Which orbitals give the best lower bound from a few operators: 6 electrons in 5 orbitals of aminocarbene

Aminocarbene (CH₃N, SMILES [CH]N). Bond lengths in Å: C–N 1.29; N–H4 1.03. We keep 6 electrons in 5 localized RHF/6-31G* orbitals, and freeze the other 10. Filled in the mean field: 1 = σ(N–H4), 2 = π(C–N), 3 = sp(C). Empty: 4 = π*(C–N), 5 = σ*(N–H4).

Let a_p and b_p remove an up and a down electron from orbital p, and E_pq = a_p†a_q + b_p†b_q. Then H = Σ h_pq E_pq + ½ Σ (pq|rs) (E_pq E_rs − δ_qr E_ps) is defined by these rounded integrals, with h_pq = h_qp and (pq|rs) = (qp|rs) = (rs|pq). Any others are set to zero. That can drop small repulsion integrals, apart from their mean field, which we add to h. With that and the rounding, this H is only a model of the active space. Energies are in millihartree.
h11 = −3095, h22 = −2704, h33 = −2206, h44 = −2185, h55 = −2027, h13 = 88, h15 = −360, h24 = 166, h35 = 28
(11|11) = 769, (11|22) = 507, (11|33) = 253, (11|44) = 353, (11|55) = 680, (22|22) = 571, (22|33) = 340, (22|44) = 444, (22|55) = 468, (33|33) = 639, (33|44) = 507, (33|55) = 250, (44|44) = 557, (44|55) = 335, (55|55) = 664
(12|12) = 37, (13|13) = 3, (14|14) = 14, (15|15) = 170, (23|23) = 10, (24|24) = 101, (25|25) = 19, (34|34) = 63, (35|35) = 10, (45|45) = 8
(11|13) = 4, (11|15) = 59, (11|24) = −121, (11|35) = −38, (22|13) = −14, (22|15) = 122, (22|24) = −93, (22|35) = −10, (33|13) = −9, (33|15) = 40, (33|24) = 86, (33|35) = 48, (44|13) = −12, (44|15) = 73, (44|24) = 50, (44|35) = 23, (55|13) = 6, (55|15) = 16, (55|24) = −106, (55|35) = −37
(12|14) = −22, (12|23) = −3, (12|25) = 22, (12|34) = 3, (12|45) = −15, (13|15) = −16, (14|25) = −13, (14|34) = −5, (14|45) = 9, (15|24) = −45, (15|35) = 8, (23|25) = −2, (23|34) = 23, (23|45) = 3, (24|35) = 18, (25|34) = 3, (25|45) = −12, (34|45) = 4

E₀ is the lowest energy of this finite-basis H for 6 electrons with total spin 0. ⟨H⟩ is linear in the moments γ_pq = ⟨E_pq⟩ and Γ(pq|rs) = ⟨E_pq E_rs⟩ − δ_qr γ_ps, the spin-free one- and two-electron reduced density matrices (RDMs). As H is real, we can take the state to be real, with γ_pq = γ_qp and Γ(pq|rs) = Γ(rs|pq) = Γ(qp|sr). Minimizing ⟨H⟩ over all values of the moments that meet a chosen set of necessary conditions is a semidefinite program, and gives a lower bound (the variational 2-RDM method, or bootstrap).

Our operators are the excitations E_pq, the triplet excitations M_pq = √6 b_p†a_q, the singlet pairs S_pq = b_q a_p + b_p a_q, the triplet pairs T_pq = √6 a_q a_p, the hole pairs S† and T†, and c_p = √2 a_p and c†. The square roots only clear fractions. Averaging a state over all directions of its spin leaves γ and Γ unchanged, so we always do so, for trial states too. Then γ and Γ determine the averages of our operators' products. Normal ordering gives
⟨S_pq†S_rs⟩ = Γ(pr|qs) + Γ(ps|qr)
⟨T_pq†T_rs⟩ = Γ(pr|qs) − Γ(ps|qr)
For holes, add 2δ_pq w_rs + 2δ_rs w_pq − δ_ps w_rq − δ_rq w_ps to each Γ(pq|rs), where w = δ − γ.

The N-representability conditions that we impose are:
- Sum rules, two for the number of electrons and one for the total spin: Σ γ_pp = 6, Σ_r Γ(pq|rr) = 5γ_pq and Σ_r Γ(pr|rq) = −γ_pq.
- Box bounds: 0 ≤ γ_pp ≤ 2, 0 ≤ Γ(pp|qq) ≤ 4, and any other γ is within ±1 and Γ within ±2.
- ⟨A†A⟩ ≥ 0 for each single operator A above.
- The square O†O has ⟨O†O⟩ ≥ 0 for every real combination O of the operators in a chosen basis, so that their moment matrix ⟨A†B⟩ is positive semidefinite. It has a block for each type of operator, and the constant 1 counts as type E. Complete blocks give the P (S, T), Q (S†, T†) and G (E, M) conditions.

This H is small enough to diagonalize, so we do that first. To make a trial state, we take the main kets of the exact lowest state, and optimize and round their amplitudes. This trial state, which we don't normalize, gives an upper bound. In its kets, pq creates the singlet pair a_p†b_q† + a_q†b_p†, and pp creates a_p†b_p†.
ψ = 200|11 22 33⟩ − 21|11 22 44⟩ − 20|11 33 44⟩ − 18|22 33 55⟩ + 5|11 24 33⟩ − 3|11 24 35⟩ − 3|12 33 45⟩ + 3|15 24 33⟩ − 2|11 33 55⟩ + 2|13 22 55⟩ + 2|22 44 55⟩ + 2|33 44 55⟩ − |15 33 44⟩
Its energy is U ≈ −9767.558, and its correlation energy, counted from its first ket, is 37. The orbitals hold 1.98, 1.98, 1.98, 0.05 and 0.02 electrons, each rounded separately. By the gap we mean U minus the lower bound, and by a gain or loss a rise or fall of the lower bound. We also solve with complete blocks beforehand, and use that bound and E₀ to judge our progress and decide when to stop.

We start with these operators in the basis:
Complete blocks: E, M
The bound is then −9781.71.

A complete block is the same condition in any orbitals, but a few operators are not, and nor are the box bounds. We add up to 9 operators in these orbitals, and then start again in atom-centred orbitals that span the same space. To set that budget, we made a first run in each set of orbitals, not shown here. Each could go past 8 operators while its gap was still large, but had to stop once it had 20 or more. They added 9 and 10 respectively. We took the smallest number, but at least 8. At each step we look for single operators or small groups that would rule out the current minimizer, and shortlist them, mainly by cheap estimates that use ψ. We try each candidate by solving again, and keep the one that raises the bound most per operator. Those that we show or work through are picked afterwards: the winner, and a sample that favours large gains and violations. Choices are made before rounding, and ties or very near ties are broken arbitrarily. Gains, losses and computed bounds follow from the rounded gaps, so a very small gain or loss shows as zero. Moments, matrix entries, weights and other diagnostics are each rounded from unrounded values, so they can disagree in the last digits, or show as zero when small. Numbers are computed in floating point unless they are called proved. Proved bounds are rounded outwards, and the windows between them come from the printed numbers, as do percentages. By the minimizer we mean the optimal moments, taken near their analytic centre if they aren't unique.

The dual solution is a certificate: it writes ⟨H⟩ as the bound plus nonnegative terms, such as weighted squares. A term's slack is its value in ψ, so the slacks add up to the gap and show where the bound, or ψ, falls short. In a tight certificate, an operator's square can therefore have a large weight only if the operator nearly annihilates ψ. A certificate's split into squares isn't unique, so squares that we quote in different places can come from different splits. If a square averages to −v at the minimizer, forcing it up to zero should raise the bound by about kv²/2, where k is its stiffness. A new operator often gains more than that, since it allows other squares too. One extra solve gives the stiffness of every square: 1/k = gᵀ(∇²Φ)⁻¹g, where g is the gradient of that average with respect to the independent moments, and Φ = −μ Σ log det is the interior-point solver's barrier, summed over the blocks and scalar inequalities, at the central path's point with μ = gap/200.

Step 1. The gap is 14.15. We try 22 candidates, and show 10.
Terms with most slack, taking at most one from each block: the square of E33 + 0.73 E44 + 0.61 E24 − 2.64 + … with weight 342 has 4.1; the square of M45 + 0.73 M23 − 0.53 M32 + 0.16 M14 + … with weight 19 has 2.5.
(a) The minimizer has Γ(33|33) = 1.911 (1.98 in ψ), Γ(14|14) = −0.16 (0.00 in ψ; coefficient 14 in ⟨H⟩, counting every term with this moment), Γ(34|34) = −0.29 (−0.20 in ψ; coefficient 63 in ⟨H⟩), γ11 = 1.976, γ33 = 1.953, γ44 = 0.09, Γ(11|11) = 1.97, Γ(13|13) = −0.016 and Γ(44|44) = 0.08. For O = S33† + 0.6 S11† + 0.2 S44†,
⟨O†O⟩ = [4 − 4γ33 + 2Γ(33|33)] + 0.36[4 − 4γ11 + 2Γ(11|11)] + 0.04[4 − 4γ44 + 2Γ(44|44)] + 2.4Γ(13|13) + 0.8Γ(34|34) + 0.48Γ(14|14) = 0.010 + 0.013 + 0.152 − 0.038 − 0.232 − 0.077 = −0.172, against 0.047 in ψ.
Adding S11†, S33† and S44† would give the enlarged matrix the lowest eigenvalue −0.13, whose eigenvector's square has stiffness 180, which suggests a gain of 1.5. They gain 5.08.
(b) The minimizer has Γ(22|22) = 1.91 (1.97 in ψ), Γ(24|24) = −0.29 (−0.20 in ψ; coefficient 101 in ⟨H⟩), γ22 = 1.953 and Γ(23|23) = 0.000. For O = S22† + S33† + 0.3 S44†,
⟨O†O⟩ = [4 − 4γ22 + 2Γ(22|22)] + [4 − 4γ33 + 2Γ(33|33)] + 0.09[4 − 4γ44 + 2Γ(44|44)] + 4Γ(23|23) + 1.2Γ(24|24) + 1.2Γ(34|34) = 0.01 + 0.01 + 0.34 + 0.00 − 0.35 − 0.35 = −0.34, against 0.036 in ψ.
Adding S22†, S33† and S44† would give eigenvalue −0.16 and stiffness 430, so we expect 5.5. They gain 6.41.
(c) For O = S33† + 0.2 S44†,
⟨O†O⟩ = [4 − 4γ33 + 2Γ(33|33)] + 0.04[4 − 4γ44 + 2Γ(44|44)] + 0.8Γ(34|34) = 0.010 + 0.152 − 0.232 = −0.070, against 0.035 in ψ.
Adding S33† and S44† would give eigenvalue −0.080 and stiffness 1300, so we expect 4.2. They gain 4.69.
Gains from other candidates: S11, S33 and S55 → 0.35; S11† and S55† → 0.19; S15† and S24† → 0.11; S24† and S33† → 0.13; S33† and S55† → 0.23; T14†, T25† and T34† → 0.16; T15† and T24† → 0.07.
We keep S33† and S44†. To see why S33† and S44† go together, note that S33†|11 22 44⟩ = S44†|11 22 33⟩. These kets have amplitudes −21 and 200 in ψ, so they cancel in S33† + 0.1 S44†. Its square averages to 0.00011 in ψ, against 0.043 for S33† alone. The new certificate has S44† in the square of S33† + 0.12 S44†, with weight 113, and its cross terms with S44† supply 52 of the coefficient 63 of Γ(34|34) in ⟨H⟩.

Step 2. The gap is 9.46. We try 22 candidates, and show 10.
(a) The minimizer has Γ(25|25) = −0.139 (−0.02 in ψ; coefficient 19 in ⟨H⟩), Γ(15|15) = −0.212 (−0.178 in ψ; coefficient 170 in ⟨H⟩), Γ(11|11) = 1.97, Γ(12|12) = −0.01, Γ(22|22) = 1.95 and Γ(55|55) = 0.0270. For O = S55 + 0.1 S11 + 0.07 S22,
⟨O†O⟩ = 2Γ(55|55) + 0.02Γ(11|11) + 0.0098Γ(22|22) + 0.4Γ(15|15) + 0.28Γ(25|25) + 0.028Γ(12|12) = 0.0540 + 0.0394 + 0.0191 − 0.0848 − 0.0389 − 0.0003 = −0.0115, against 0.016 in ψ.
Adding S11, S22 and S55 would give eigenvalue −0.012 and stiffness 2500, so we expect 0.18. They gain 0.18.
(b) The minimizer has Γ(14|14) = −0.16 (0.00 in ψ; coefficient 14 in ⟨H⟩) and Γ(25|25) = −0.14 (−0.02 in ψ; coefficient 19 in ⟨H⟩). For A = S11†, B = S22†, C = S44† and D = S55†,
⟨A†A⟩ = 4 − 4γ11 + 2Γ(11|11) = 0.04
⟨A†B⟩ = 2Γ(12|12) = −0.013, ⟨B†B⟩ = 4 − 4γ22 + 2Γ(22|22) = 0.04
⟨A†C⟩ = 2Γ(14|14) = −0.31, ⟨B†C⟩ = 2Γ(24|24) = −0.48, ⟨C†C⟩ = 4 − 4γ44 + 2Γ(44|44) = 3.85
⟨A†D⟩ = 2Γ(15|15) = −0.42, ⟨B†D⟩ = 2Γ(25|25) = −0.28, ⟨C†D⟩ = 2Γ(45|45) = 0.01, ⟨D†D⟩ = 4 − 4γ55 + 2Γ(55|55) = 3.92
So O = A + B + 0.2C + 0.2D has ⟨O†O⟩ = −0.23, against 0.079 in ψ.
Adding S11†, S22† and S55† would give eigenvalue −0.19 and stiffness 180, so we expect 3.2. They gain 3.87, and separately they gain 0.39, 1.72 and 0.77.
Gains from other candidates: S11, S33 and S55 → 0.19; S11† → 0.39; S22† → 1.72; S22† and S55† → 2.73; S35† → 0.20; T14† and T34† → 0.07; T25† and T34† → 0.25; T25†, T34† and T45† → 0.43.
We keep S22†, which puts a singlet pair into π(C–N). Since S22† puts an electron into the nearly full π(C–N), it nearly annihilates ψ, and its square averages to only 0.040 there. The new certificate has S22† in the square of S33† + 0.44 S22† + 0.16 S44†, with weight 90, and its cross terms with S22† supply 25 of the coefficient 101 of Γ(24|24) in ⟨H⟩.

Step 3. The gap is 7.74. We try 21 candidates, and show 7.
Terms with most slack: the square of E45 − 0.49 E21 − 0.46 E12 + 0.46 E14 + … with weight 76 has 1.5; the square of M45 + 0.43 M23 + 0.33 M14 − 0.29 M34 + … with weight 22 has 1.3.
(a) The minimizer has Γ(25|25) = −0.125 (−0.02 in ψ; coefficient 19 in ⟨H⟩), Γ(15|15) = −0.210 (−0.178 in ψ; coefficient 170 in ⟨H⟩), Γ(11|11) = 1.97, Γ(12|12) = 0.00, Γ(22|22) = 1.96 and Γ(55|55) = 0.0249. For O = S55 + 0.1 S11 + 0.06 S22,
⟨O†O⟩ = 2Γ(55|55) + 0.02Γ(11|11) + 0.0072Γ(22|22) + 0.4Γ(15|15) + 0.24Γ(25|25) + 0.024Γ(12|12) = 0.0498 + 0.0394 + 0.0141 − 0.0840 − 0.0300 + 0.0000 = −0.0107, against 0.011 in ψ.
Adding S11, S22 and S55 would give eigenvalue −0.010 and stiffness 2900, so we expect 0.15. They gain 0.16.
(b) The minimizer has Γ(14|14) = −0.17 (0.00 in ψ; coefficient 14 in ⟨H⟩) and Γ(35|35) = −0.13 (0.00 in ψ; coefficient 10 in ⟨H⟩). For A = S11†, B = S33†, C = S44† and D = S55†,
⟨A†A⟩ = 4 − 4γ11 + 2Γ(11|11) = 0.04
⟨A†B⟩ = 2Γ(13|13) = −0.011, ⟨B†B⟩ = 4 − 4γ33 + 2Γ(33|33) = 0.05
⟨A†C⟩ = 2Γ(14|14) = −0.34, ⟨B†C⟩ = 2Γ(34|34) = −0.43, ⟨C†C⟩ = 4 − 4γ44 + 2Γ(44|44) = 3.88
⟨A†D⟩ = 2Γ(15|15) = −0.42, ⟨B†D⟩ = 2Γ(35|35) = −0.26, ⟨C†D⟩ = 2Γ(45|45) = 0.01, ⟨D†D⟩ = 4 − 4γ55 + 2Γ(55|55) = 3.93
So O = A + 0.9B + 0.2C + 0.2D has ⟨O†O⟩ = −0.18, against 0.091 in ψ.
Adding S11† and S55† would give eigenvalue −0.13 and stiffness 170, so we expect 1.4. They gain 2.15, and separately they gain 0.47 and 1.01.
Gains from other candidates: S11† → 0.47; S13† → 0.05; S35† → 0.24; S55† → 1.01; T25†, T34† and T45† → 0.50.
We keep S11† and S55†. Note that S11†|22 33 55⟩ = S55†|11 22 33⟩. These kets have amplitudes −18 and 200 in ψ, so they cancel in S11† + 0.09 S55†. Its square averages to 0.00004 in ψ, against 0.032 for S11† alone. The new certificate has S55† in the square of S11† + 0.35 S33† + 0.32 S22† + 0.11 S55† + …, with weight 56, and its cross terms with S55† supply 8.7 of the coefficient 10 of Γ(35|35) in ⟨H⟩.

In tables, O combines the new operators, and perhaps some already in the basis, so that its square has a negative average at the minimizer.

Steps 4 to 6, showing only what we keep:
step | gap | add | O | ⟨O†O⟩ | in ψ | gain
4 | 5.59 | S35† | S33† + 0.4 S35† + 0.1 S44† | −0.0037 | 0.0038 | 0.19
5 | 5.40 | S24† | S11† − 0.8 S24† + 0.1 S55† | −0.015 | 0.0059 | 0.17
6 | 5.23 | T15†, T24† | T15† − T24† | −0.023 | 0.0014 | 0.30

With 9 operators added, the bound is −9772.49 and the gap is 4.93.

The sum-of-squares certificate for the conditions that we chose, rounded to rational numbers and verified in exact arithmetic, proves E₀ ≥ −9772.49. These are some of its main squares:
weight | operator | slack
477 | E15 − 0.12 E24 + 0.1 E22 − 0.12 + … | 0.25
326 | E44 + 0.97 E33 + 0.73 E22 − 3.42 + … | 1.28
64 | S33† + 0.58 S22† + 0.2 S35† + 0.18 S44† + … | 0.20
Since E15 puts an electron into the nearly full σ(N–H4), it nearly annihilates ψ, and its square averages to only 0.020 there.

With the trial state, we have proved −9772.49 ≤ E₀ ≤ −9767.55, a window of 4.94, or 13% of ψ's correlation energy. Our earlier diagonalization gave E₀ ≈ −9767.91, so the lower bound is off by 4.58 and the upper by 0.36.

Now take atom-centred orbitals. In terms of the first set of orbitals χ, they are:
1 = sp(N→H4) ≈ 0.79χ1 − 0.07χ3 + 0.61χ5
2 = s(H4) ≈ 0.62χ1 + 0.11χ3 − 0.78χ5
3 = p(C) ≈ 0.44χ2 + 0.90χ4
4 = p(N) ≈ 0.90χ2 − 0.44χ4
5 = sp(C) ≈ 0.99χ3 + 0.13χ5
The integrals are rounded afresh, so E₀ may change a little:
h11 = −3050, h22 = −2083, h33 = −2154, h44 = −2734, h55 = −2197, h12 = −423, h15 = 73, h25 = −12, h34 = −103
(11|11) = 956, (11|22) = 528, (11|33) = 328, (11|44) = 701, (11|55) = 288, (22|22) = 793, (22|33) = 232, (22|44) = 400, (22|55) = 204, (33|33) = 620, (33|44) = 349, (33|55) = 546, (44|44) = 697, (44|55) = 304, (55|55) = 651
(12|12) = 17, (13|13) = 2, (14|14) = 71, (15|15) = 3, (24|24) = 6, (34|34) = 6, (35|35) = 71, (45|45) = 2
(11|15) = 22, (11|25) = −9, (11|34) = −20, (22|12) = 31, (22|15) = 8, (22|25) = −14, (22|34) = −4, (33|12) = −5, (33|15) = −6, (33|25) = 2, (33|34) = −9, (44|12) = −13, (44|15) = 9, (44|25) = −6, (44|34) = −12, (55|12) = −6, (55|15) = −3, (55|25) = 4, (55|34) = −15
(13|14) = −7, (13|35) = −4, (14|24) = 4, (14|35) = 2, (15|34) = −2, (23|35) = 2, (24|35) = 2, (35|45) = −7

As before, we first diagonalize H, solve with complete blocks, and make a trial state:
ψ = 100|11 44 55⟩ + 96|12 44 55⟩ + 65|11 34 55⟩ + 63|22 44 55⟩ + 57|12 34 55⟩ + 32|22 34 55⟩ + 21|11 33 55⟩ + 18|11 25 44⟩ + 16|12 33 55⟩ + 15|11 25 34⟩ − 13|11 33 44⟩ − 13|12 33 44⟩ − 13|15 22 44⟩ − 10|15 22 34⟩ − 9|22 33 44⟩ + 8|22 33 55⟩ + 6|11 25 33⟩ − 4|15 22 33⟩ + 3|14 23 55⟩ + 2|11 22 34⟩ + 2|11 22 44⟩
Its energy is U ≈ −9767.704, and its correlation energy, counted from the determinant of its most occupied natural orbitals, is 38. The orbitals hold 1.25, 0.80, 0.47, 1.55 and 1.94 electrons, each rounded separately.

With the same starting basis, the bound is −9782.15.

Step 1. The gap is 14.45. We try 22 candidates, and show 10.
Slack in each block or other part of the certificate, leaving out any that rounds to zero: single operators 0.6, E 8.1, M 5.8.
The off-diagonal moments that lower the minimizer's energy most, relative to ψ, are Γ(35|35) = −0.22 (−0.15 in ψ; coefficient 71 in ⟨H⟩), Γ(14|14) = −0.07 (0.00 in ψ; coefficient 71 in ⟨H⟩) and γ15 = −0.179 (−0.170 in ψ; coefficient 146 in ⟨H⟩).
add | lowest eigenvector of the enlarged matrix | eigenvalue −v | eigenvector's square in ψ | k | kv²/2 | gain
S12, S22, S33 | 0.8 S22 + 0.5 S33 − 0.4 S12 | −0.027 | 0.044 | 570 | 0.21 | 0.28
S11†, S12† | 0.9 S11† + 0.5 S12† | −0.0053 | 0.0024 | 6100 | 0.09 | 0.09
S11†, S44†, S55† | 0.7 S44† + 0.7 S55† + 0.3 S11† | −0.18 | 0.054 | 400 | 6.5 | 6.06
S11†, S55† | S55† + 0.3 S11† | −0.026 | 0.077 | 510 | 0.17 | 0.19
S22†, S44†, S55† | 0.7 S44† + 0.7 S55† + 0.2 S22† | −0.16 | 0.049 | 540 | 6.9 | 5.76
S33†, S55† | S55† + 0.2 S33† | −0.084 | 0.013 | 1600 | 5.6 | 4.86
S34†, S44† | S44† + 0.2 S34† | −0.054 | 0.0036 | 3700 | 5.4 | 2.24
S34†, S55† | S55† − 0.2 S34† | −0.052 | 0.0043 | 1900 | 2.6 | 1.89
S44†, S55† | 0.7 S44† + 0.7 S55† | −0.12 | 0.007 | 1200 | 8.6 | 5.31
T13†, T35†, T45† | 0.8 T35† − 0.6 T45† + 0.3 T13† | −0.011 | 0.0013 | 2000 | 0.12 | 0.13
We keep S44† and S55†. The new certificate has S44† in the square of S55† + 0.8 S44†, with weight 50.

Step 2. The gap is 9.14. We try 22 candidates, and show 10.
Terms with most slack: the square of E11 + 0.94 E22 + 0.52 E44 − 2.64 + … with weight 384 has 2.1; the square of M13 + 0.83 M42 + 0.59 M23 − 0.56 M41 + … with weight 13 has 1.3.
(a) The minimizer has Γ(13|13) = −0.07 (0.00 in ψ; coefficient 2 in ⟨H⟩) and Γ(13|23) = −0.05 (0.00 in ψ; coefficient 0 in ⟨H⟩). For A = S11†, B = S12†, C = S34† and D = S33†,
⟨A†A⟩ = 4 − 4γ11 + 2Γ(11|11) = 0.386
⟨A†B⟩ = −2γ12 + 2Γ(11|12) = −0.648, ⟨B†B⟩ = 2 − γ11 − γ22 + Γ(11|22) + Γ(12|21) = 1.096
⟨A†C⟩ = 2Γ(13|14) = 0.035, ⟨B†C⟩ = Γ(13|24) + Γ(14|23) = 0.106, ⟨C†C⟩ = 2 − γ33 − γ44 + Γ(33|44) + Γ(34|43) = 0.86
⟨A†D⟩ = 2Γ(13|13) = −0.142, ⟨B†D⟩ = 2Γ(13|23) = −0.090, ⟨C†D⟩ = −2γ34 + 2Γ(33|34) = −1.354, ⟨D†D⟩ = 4 − 4γ33 + 2Γ(33|33) = 2.17
So O = A + 0.6B + 0.5C + 0.4D has ⟨O†O⟩ = −0.035, against 0.027 in ψ.
Adding S11†, S12†, S33† and S34† would give eigenvalue −0.10 and stiffness 330, so we expect 1.7. They gain 3.00.
(b) The minimizer has Γ(14|14) = −0.06 (0.00 in ψ; coefficient 71 in ⟨H⟩). For A = S11†, B = S44† and C = S12†,
⟨A†A⟩ = 4 − 4γ11 + 2Γ(11|11) = 0.39
⟨A†B⟩ = 2Γ(14|14) = −0.129, ⟨B†B⟩ = 4 − 4γ44 + 2Γ(44|44) = 0.06
⟨A†C⟩ = −2γ12 + 2Γ(11|12) = −0.65, ⟨B†C⟩ = 2Γ(14|24) = 0.06, ⟨C†C⟩ = 2 − γ11 − γ22 + Γ(11|22) + Γ(12|21) = 1.10
So O = A + 0.8B + 0.5C has ⟨O†O⟩ = −0.11, against 0.066 in ψ.
Adding S11† and S12† would give eigenvalue −0.083 and stiffness 440, so we expect 1.5. They gain 1.44, and separately they gain 0.75 and 0.12.
Gains from other candidates: S12, S22, S33 and S55 → 0.29; S11† → 0.75; S11† and S25† → 1.19; S12† → 0.12; S22† → 0.45; T13†, T14†, T35† and T45† → 0.57; T23† and T35† → 0.03; T23†, T35† and T45† → 0.33.
We keep S11†, S12†, S33† and S34†. The operator S33† + 1.9 S34† puts an electron into the bonding combination of p(C) and p(N), φ3 + 1.9φ4 (where φ_p is orbital p), which already holds 1.98 electrons. So its square averages to only 0.070 in ψ, against 2.3 for S33† alone. The new certificate has S33† in the square of S55† + 0.62 S44† + 0.53 S34† + 0.35 S33† + …, with weight 57, and its cross terms with S33† supply −43 of the coefficient −206 of γ34 in ⟨H⟩.

Step 3. The gap is 6.14. We try 8 candidates, and show 7.
Slack by part: E 3.5, M 1.8, S† 0.8.
(a) The minimizer has Γ(13|24) = 0.04 (0.00 in ψ; coefficient 0 in ⟨H⟩) and γ33 = 0.476 (0.465 in ψ). For A = T12† and B = T34†,
⟨A†A⟩ = 6 − 3γ11 − 3γ22 + Γ(11|22) − Γ(12|21) = 0
⟨A†B⟩ = Γ(13|24) − Γ(14|23) = 0.014, ⟨B†B⟩ = 6 − 3γ33 − 3γ44 + Γ(33|44) − Γ(34|43) = 0.002
So O = A − 0.9B has ⟨O†O⟩ = −0.024, against 0.0016 in ψ.
Adding T12† and T34† would give eigenvalue −0.013 and stiffness 4400, so we expect 0.37. They gain 0.35.
(b) The minimizer has γ33 = 0.476 (0.465 in ψ) and γ15 = −0.181 (−0.170 in ψ; coefficient 146 in ⟨H⟩). For A = T35†, B = T14† and C = T13†,
⟨A†A⟩ = 6 − 3γ33 − 3γ55 + Γ(33|55) − Γ(35|53) = 0.086
⟨A†B⟩ = Γ(13|45) − Γ(15|43) = 0.166, ⟨B†B⟩ = 6 − 3γ11 − 3γ44 + Γ(11|44) − Γ(14|41) = 0.489
⟨A†C⟩ = 3γ15 + Γ(13|35) − Γ(15|33) = −0.381, ⟨B†C⟩ = −3γ34 + Γ(11|34) − Γ(13|41) = −0.891, ⟨C†C⟩ = 6 − 3γ11 − 3γ33 + Γ(11|33) − Γ(13|31) = 1.740
So O = A + 0.6B + 0.5C has ⟨O†O⟩ = −0.019, against 0.0028 in ψ.
Adding T13†, T14† and T35† would give eigenvalue −0.013 and stiffness 2600, so we expect 0.22. They gain 0.25.
Gains from other candidates: S15† → 0.08; S22† → 0.16; S25† → 0.17; T12† and T15† → 0.04; T23†, T35† and T45† → 0.27.
We keep T12† and T34†.

Step 4. The gap is 5.79. We try 5 candidates, and show 4.
Terms with most slack: the square of E11 + 0.92 E22 + 0.45 E44 − 2.49 + … with weight 407 has 1.7; the square of S55† + 0.94 S44† + 0.81 S11† + 0.47 S12† + … with weight 30 has 0.5; the square of M45 + 0.88 M54 + 0.69 M53 − 0.66 M42 + … with weight 13 has 0.40.
(a) The minimizer has Γ(23|23) = −0.036 (−0.001 in ψ; coefficient 0 in ⟨H⟩) and Γ(13|23) = −0.029 (0.001 in ψ; coefficient 0 in ⟨H⟩). For A = S12†, B = S22†, C = S34† and D = S33†,
⟨A†A⟩ = 2 − γ11 − γ22 + Γ(11|22) + Γ(12|21) = 1.077
⟨A†B⟩ = −2γ12 + 2Γ(12|22) = −1.1557, ⟨B†B⟩ = 4 − 4γ22 + 2Γ(22|22) = 1.246
⟨A†C⟩ = Γ(13|24) + Γ(14|23) = 0.0504, ⟨B†C⟩ = 2Γ(23|24) = 0.004, ⟨C†C⟩ = 2 − γ33 − γ44 + Γ(33|44) + Γ(34|43) = 0.829
⟨A†D⟩ = 2Γ(13|23) = −0.058, ⟨B†D⟩ = 2Γ(23|23) = −0.071, ⟨C†D⟩ = −2γ34 + 2Γ(33|34) = −1.336, ⟨D†D⟩ = 4 − 4γ33 + 2Γ(33|33) = 2.222
So O = A + 0.9B + 0.6C + 0.4D has ⟨O†O⟩ = −0.014, against 0.011 in ψ.
Adding S22† would give eigenvalue −0.011 and stiffness 1400, so we expect 0.08. It gains 0.13.
(b) The minimizer has Γ(13|24) = 0.026 (−0.001 in ψ; coefficient 0 in ⟨H⟩) and γ22 = 0.803 (0.796 in ψ). For A = T12†, B = T34† and C = T15†,
⟨A†A⟩ = 6 − 3γ11 − 3γ22 + Γ(11|22) − Γ(12|21) = 0.0003
⟨A†B⟩ = Γ(13|24) − Γ(14|23) = 0.0009, ⟨B†B⟩ = 6 − 3γ33 − 3γ44 + Γ(33|44) − Γ(34|43) = 0.003
⟨A†C⟩ = −3γ25 + Γ(11|25) − Γ(12|51) = 0.0065, ⟨B†C⟩ = Γ(13|54) − Γ(14|53) = −0.008, ⟨C†C⟩ = 6 − 3γ11 − 3γ55 + Γ(11|55) − Γ(15|51) = 0.036
So O = A − 0.6B − 0.3C has ⟨O†O⟩ = −0.0032, against 0.0035 in ψ.
Adding T15† would give eigenvalue −0.0022 and stiffness 16000, so we expect 0.04. It gains 0.09.
Gains from other candidates: S15† → 0.03; S25† → 0.11.
We keep S22†, which puts a singlet pair into s(H4). The operator S22† + 1.3 S12† puts an electron into the bonding combination of s(H4) and sp(N→H4), φ2 + 1.3φ1, which already holds 1.98 electrons. So its square averages to only 0.049 in ψ, against 1.3 for S22† alone. The new certificate has S22† in the square of S12† + 0.69 S22† + 0.43 S11† + 0.12 S34† + …, with weight 29.

With 9 operators added, the bound is −9773.36 and the gap is 5.66.

The sum-of-squares certificate for the conditions that we chose, rounded to rational numbers and verified in exact arithmetic, proves E₀ ≥ −9773.37. These are some of its main squares:
weight | operator | slack
549 | E11 + 0.47 E22 + 0.39 E44 − 2.01 + … | 1.4
361 | E22 + 0.52 E12 − 0.33 E21 − 1.03 + … | 0.6
60 | M11 − 0.56 M12 + 0.52 M21 + 0.2 M33 + … | 0.2
The sum E11 + E22 counts the electrons in sp(N→H4) and s(H4) together, and that number fluctuates much less than its parts: its variance is 0.039 in ψ, against 0.39 for E11 alone.

With the trial state, we have proved −9773.37 ≤ E₀ ≤ −9767.70, a window of 5.67, or 15% of ψ's correlation energy. Our earlier diagonalization gave E₀ ≈ −9768.10, so the lower bound is off by 5.27 and the upper by 0.40.

Each set of orbitals has its own trial state, and complete blocks would leave them gaps of 2.575 and 2.736. So to compare them, we give how far each gap is above that:
operators added, at most | localized orbitals | atom-centred orbitals
0 | 11.57 | 11.71
2 | 6.88 | 6.40
4 | 5.16 | 6.40
5 | 3.01 | 6.40
7 | 2.65 | 3.40
9 | 2.35 | 2.92